Bosons with three-body repulsion on the chain at filling 2

Each site of the infinite chain holds any number of bosons, n = b†b. A site has 2 neighbours.
H = −Σ_⟨ij⟩ K_ij + Σ u_i, with K_ij = b_i†b_j + h.c. and u = 4n(n − 1)(n − 2).
Bound e, the lowest energy per site at mean density ⟨n⟩ = 2.

Bounds and percentage ranges are rounded outwards (lower ends down, upper ends up). Gaps and other percentages come from the printed numbers.

Anderson's bound writes H as a sum of overlapping cluster Hamiltonians h, each at least its lowest level. A chemical potential handles the density: replacing u by v = u − 3n shifts e by −6. Each h conserves N = Σ n, so small N can be diagonalized (levels at or near the minimum are rounded down, to certified floors). For the tail of large N, h is bounded by a sum of one-site floors, since ±K_ij ≤ n_i + n_j.
A bond has h = −K₁₂ + ½(v₁ + v₂). On |2, 2⟩, |3, 1⟩, |4, 0⟩ (symmetrized) it is [−6, −2√3, 0; −2√3, 6, −2; 0, −2, 42]. For N = 0…4 the lowest levels are 0, −2.5, −5, −6.7111, −6.93371. For whole n the floor is 2n³ − 6n² + 1.5n ≥ 9n − 23 on each end, so h ≥ 9N − 46, which is at least −1 from N = 5 on. So e ≥ 6 − 6.93371 ≥ −0.9338.

For the star of bonds around a site, let h be 0.82u − 8.99n at the centre, plus the mean of 0.18u − 0.73n − K over its 2 neighbours. For N = 0…8 the lowest levels are 0, −9.0476, −18.0952, −18.7012, −19.2832, −19.7597, −20.02832, −18.6246, −16.6394. For whole n the floor is 3.28n³ − 9.84n² − 3.43n ≥ 5n − 29.98 on the centre and 0.36n³ − 1.08n² − 0.145n ≥ 5n − 15.435 on each of 2 tips, so h ≥ 5N − 60.85, which is at least −15.85 from N = 9 on. The stars add up to H with u replaced by u − 9.72n, so e ≥ 19.44 − 20.02832 ≥ −0.5884.

Trial states bound e from above. The best Gutzwiller product of one-site states that was found has n = 2. On-site energy 0 and hopping 0 give e ≤ 0.0000. Products of clusters of 2 sites, holding 1/2 of the bonds, give −0.2454. A pair gas starts from n = 2 everywhere, with energy 0. Exciting a bond to (|3, 1⟩ + |1, 3⟩)/√2 costs Δ = 24, with matrix element τ = 2√3. Let ψ be the square root of a distribution that excites disjoint bonds with weight y² each, y = 0.14. As ψ ≥ 0 and no off-diagonal element of H is positive, other hops can be dropped, and a bond that is excited with probability w adds at most w(Δ − 2τ/y). The monomer–dimer recursion gives w ≥ 0.018517. With 1 bond per site that adds at most −0.4719, so e ≤ −0.4719. Matrix-product states of bond dimension 2, 4, 8 and 12 give −0.2574, −0.4968, −0.4967 and −0.4968.

In the table, a cluster's bonds first have equal weights within a class, each with its share of its ends. Then each u, n and bond gets its own weight. The chemical potential is optimized for every entry. Sectors up to the listed N are certified one by one, on symmetric states, which hold the lowest level by Perron–Frobenius. Gaps from the reweighted bounds to −0.4968 are relative to T = 0.988, the size of the hopping energy in the matrix-product state.
clusters | sites | N ≤ | states in the largest sector | e ≥ (equal) | e ≥ (reweighted) | gap | seconds
bonds | 2 | 24 | 13 | −0.9338 | −0.9338 | 44% | 0.05
stars | 3 | 9 | 30 | −0.6618 | −0.5883 | 9.3% | 0.08
4 consecutive sites | 4 | 12 | 231 | −0.6040 | −0.5210 | 2.4% | 0.3
5 consecutive sites | 5 | 18 | 3685 | −0.5771 | −0.5047 | 0.80% | 4
6 consecutive sites | 6 | 26 | 85008 | −0.5611 | −0.5002 | 0.34% | 280

Once averaged over the lattice's symmetries, a state has the same ⟨n⟩, ⟨u⟩ and ⟨K⟩ throughout each class, and reweighting exploits that. The optimum of the equally weighted 6 consecutive sites has these uncertified averages:
part | averages | its best share of the class's u or K
α: 2 sites of degree 1 | ⟨n⟩ = 2.00, ⟨u⟩ = 0.44 | <0.01
β: 2 sites of degree 2 | ⟨n⟩ = 2.00, ⟨u⟩ = 0.65 | 0.33
γ: 2 sites of degree 2 | ⟨n⟩ = 2.00, ⟨u⟩ = 0.51 | 0.67
2 bonds α–β | ⟨K⟩ = 1.28 | 0.17
2 bonds β–γ | ⟨K⟩ = 1.00 | 0.50
1 bond γ–γ | ⟨K⟩ = 0.99 | 0.33
After reweighting, ⟨u⟩ = 0.50 on sites and ⟨K⟩ = 1.00 on bonds. Leaving the weights of n, of u or of the bonds unoptimized gives −0.5327, −0.5521 or −0.5259. With all weights free, also making equivalent sites agree on every P(n) up to n = 5 gives −0.5001. At the reweighted optimum (−0.5002) the 6-site cluster has N = 12, and P(n) ≈ <0.001, 0.021, 0.958, 0.021, <0.001, … on a site of degree 2, against <0.001, 0.020, 0.960, 0.020, <0.001, … in the matrix-product state. Thus −0.5001 ≤ e ≤ −0.4968, and the Gutzwiller bound is too high by 50% to 51% of T.

With the hopping scaled by s, using reweighted 5 consecutive sites:
s | e ≥ | Gutzwiller e ≤ | its largest |⟨b⟩|
1/4 | −0.0313 | 0.0000 | 0
1/2 | −0.1253 | 0.0000 | 0
3/4 | −0.2826 | 0.0000 | 0
5/4 | −0.7939 | −0.0032 | 0.29
3/2 | −1.1514 | −0.1570 | 0.70
2 | −2.0661 | −0.8975 | 0.96
As e is concave in s, the true hopping energy at s = 1 is at least (−0.7939 + 0.4968)/0.25 = −1.1884 and at most (−0.4968 + 0.2826)/0.25 = −0.8568.